How small can Ag⁶⁺ be?

Ag⁶⁺ (niobium-like silver) has 41 electrons and a fixed nucleus, with H = Σᵢ(−½∇ᵢ² − 47/rᵢ) + W (continuum, nonrelativistic, atomic units), where W sums 1/rᵢⱼ over 820 pairs. What do bounds on energies prove about ⟨Σrᵢ⟩, ⟨Σrᵢ²⟩ and ⟨Σ1/rᵢ²⟩ in an exact ground state, of energy E?

Bounds are rounded outwards (lower ones down, upper ones up), as are the two percentages that pin ⟨Σ1/rᵢ²⟩. The gap and percentages come from the printed numbers.

The Hartree–Fock determinant [Kr] 4d⁵ ⁶S gives E ≤ −5188. So for an observable A and any number t, a lower bound L on H + tA gives, in the ground state, t⟨A⟩ ≥ L − E ≥ L + 5188. Smearing the 41 electrons to Gaussians of width s lowers their repulsion, and their difference from a screening charge (charges q shaped like exp(−r²/a²)) has a positive Coulomb energy. Dropping that square gives Onsager's inequality W ≥ Σᵢu(rᵢ) − D, with u(r) = maxₛ[Σq erf(r/√(a² + s²))/r − 1/(√(2π)s)] and D = ΣΣqq′/√(π(a² + a′²)). That leaves independent electrons, whose lowest levels we add up. At t = 0, (q, a) = (1.8, 0.032), (6.4, 0.096), (17.3, 0.28), (15.3, 0.82) gives D ≤ 1942.53 (the unrounded sum of self-energies near 40.4, 170, 426, 114 and cross terms near 128, 125, 37.9, 422, 134, 345). At a few radii, with one term for each Gaussian and the smeared electron's self-energy last, adding the terms as rounded:

r | best s | u(r) | screened charge 47 − ru
0.02 | 0.023 | 47 + 72 + 69 + 21 − 17 = 192 | 43.2
0.05 | 0.031 | 32.0 + 66.1 + 68.6 + 21.0 − 12.9 = 174.8 | 38.3
0.1 | 0.047 | 17.8 + 52.1 + 66.0 + 20.9 − 8.5 = 148.3 | 32.2
0.2 | 0.079 | 9.0 + 31.3 + 57.9 + 20.6 − 5.0 = 113.8 | 24.2
0.5 | 0.17 | 3.60 + 12.80 + 33.53 + 18.41 − 2.35 = 65.99 | 14.0
1 | 0.36 | 1.80 + 6.40 + 17.27 + 13.55 − 1.11 = 37.91 | 9.1
2 | 0.81 | 0.90 + 3.20 + 8.64 + 7.54 − 0.49 = 19.79 | 7.4

Lower bounds on the filled levels of −½∇² − 47/r + u are 1s² −919.19, 2s² −138.50, 2p⁶ −130.11, 3s² −29.43, 3p⁶ −25.90, 3d¹⁰ −19.20, 4s² −7.59, 4p⁶ −6.38, 4d⁵ −4.31, so E ≥ −3377.31 − 1942.53 ≥ −5320. That gap, 132 or 2.5% of the upper bound's size, gets divided by t, so t can't be small, while a large t distorts the atom.

The virial theorem puts the kinetic energy at T ≤ 5320. Hardy's inequality gives ⟨Σ1/rᵢ²⟩ ≤ 8T ≤ 42560. Filling oscillator shells, 2 × 1.5 + 6 × 2.5 + 12 × 3.5 + 20 × 4.5 + 1 × 5.5 = 155.5, gives ⟨Σrᵢ²⟩ ≥ 155.5²/2T ≥ 2.2. Filling hydrogenic ones gives ⟨Σ1/rᵢ⟩ ≤ 2√((2/2 + 8/8 + 18/18 + 13/32)T) ≤ 270, so ⟨Σrᵢ⟩ ≥ 41²/270 ≥ 6.2. Adding tA to the one-electron potential, and refitting the screening, gives, around the best t:

A | t | L | ⟨A⟩
Σ1/rᵢ² | −0.02 | −5566 | ≤ 18900
Σ1/rᵢ² | −0.05 | −6049 | ≤ 17220
Σ1/rᵢ² | −0.1 | −7653 | ≤ 24650
Σ1/rᵢ² | 0.03 | −5022 | ≥ 5533
Σ1/rᵢ² | 0.07 | −4711 | ≥ 6814
Σ1/rᵢ² | 0.15 | −4258 | ≥ 6200
Σrᵢ | 30 | −4813 | ≥ 12.5
Σrᵢ | 70 | −4236 | ≥ 13.6
Σrᵢ | 150 | −3259 | ≥ 12.8
Σrᵢ² | 30 | −5021 | ≥ 5.5
Σrᵢ² | 70 | −4744 | ≥ 6.3
Σrᵢ² | 150 | −4354 | ≥ 5.5

With the term 70r², (q, a) = (1.6, 0.031), (5.3, 0.085), (13.9, 0.23), (20.2, 0.44) gives D ≤ 2413.17 and, per electron, the lower bounds 1s² −900.14, 2s² −119.89, 2p⁶ −111.44, 3s² −7.77, 3p⁶ −4.48, 3d¹⁰ 1.44, 4s² 30.15, 4p⁶ 31.25, 4f⁵ 31.62, so H + tA ≥ −2330.82 − 2413.17 ≥ −4744. Hence ⟨Σrᵢ²⟩ ≥ (−4744 + 5188)/70 ≥ 6.3. Compared with t = 0, this filling has 5 more in 4f, with 5 fewer in 4d.

With the term 70r, (q, a) = (1.6, 0.031), (5.5, 0.085), (15.2, 0.22), (18.7, 0.48) gives D ≤ 2433.45 and, per electron, the lower bounds 1s² −893.84, 2s² −109.86, 2p⁶ −102.00, 3s² 6.63, 3p⁶ 9.68, 3d¹⁰ 15.00, 4s² 44.34, 4p⁶ 45.45, 4d⁵ 46.92, so H + tA ≥ −1802.08 − 2433.45 ≥ −4236. Hence ⟨Σrᵢ⟩ ≥ (−4236 + 5188)/70 ≥ 13.6.

The term −0.05/r² lowers the effective l of s states to √(¼ − 0.1) − ½ = −0.11. Then (q, a) = (1.8, 0.027), (6.3, 0.09), (17.2, 0.27), (15.5, 0.8) gives D ≤ 2007.77 and, per electron, the lower bounds 1s² −1204.69, 2s² −164.11, 2p⁶ −134.80, 3s² −33.95, 3p⁶ −26.47, 3d¹⁰ −19.07, 4s² −8.50, 4p⁶ −6.46, 4d⁵ −4.27, so H + tA ≥ −4040.93 − 2007.77 ≥ −6049. Hence ⟨Σ1/rᵢ²⟩ ≤ (−6049 + 5188)/(−0.05) ≤ 17220.

For comparison, per electron in the determinant's (not canonical) orbitals:

subshell | ⟨1/r²⟩ | ⟨r⟩ | ⟨r²⟩
1s | 4337 | 0.0324 | 0.00140
2s | 456 | 0.140 | 0.0231
2p | 152 | 0.120 | 0.0175
3s | 87.5 | 0.379 | 0.165
3p | 28.7 | 0.372 | 0.160
3d | 15.7 | 0.344 | 0.141
4s | 17.4 | 0.916 | 0.945
4p | 5.50 | 0.968 | 1.06
4d | 2.50 | 1.11 | 1.41
sum over all 41 | 11083 | 20.7 | 18.2

So ⟨Σ1/rᵢ²⟩, of which 1s supplies 78%, is pinned between 61% and 156% of the determinant's value. The bound on ⟨Σrᵢ⟩ reaches 66% (from T alone, 30%), and that on ⟨Σrᵢ²⟩, of which 4d supplies 39%, reaches 35% (from T alone, 12%). Neither gets an upper bound, since for t < 0 the energy is unbounded below.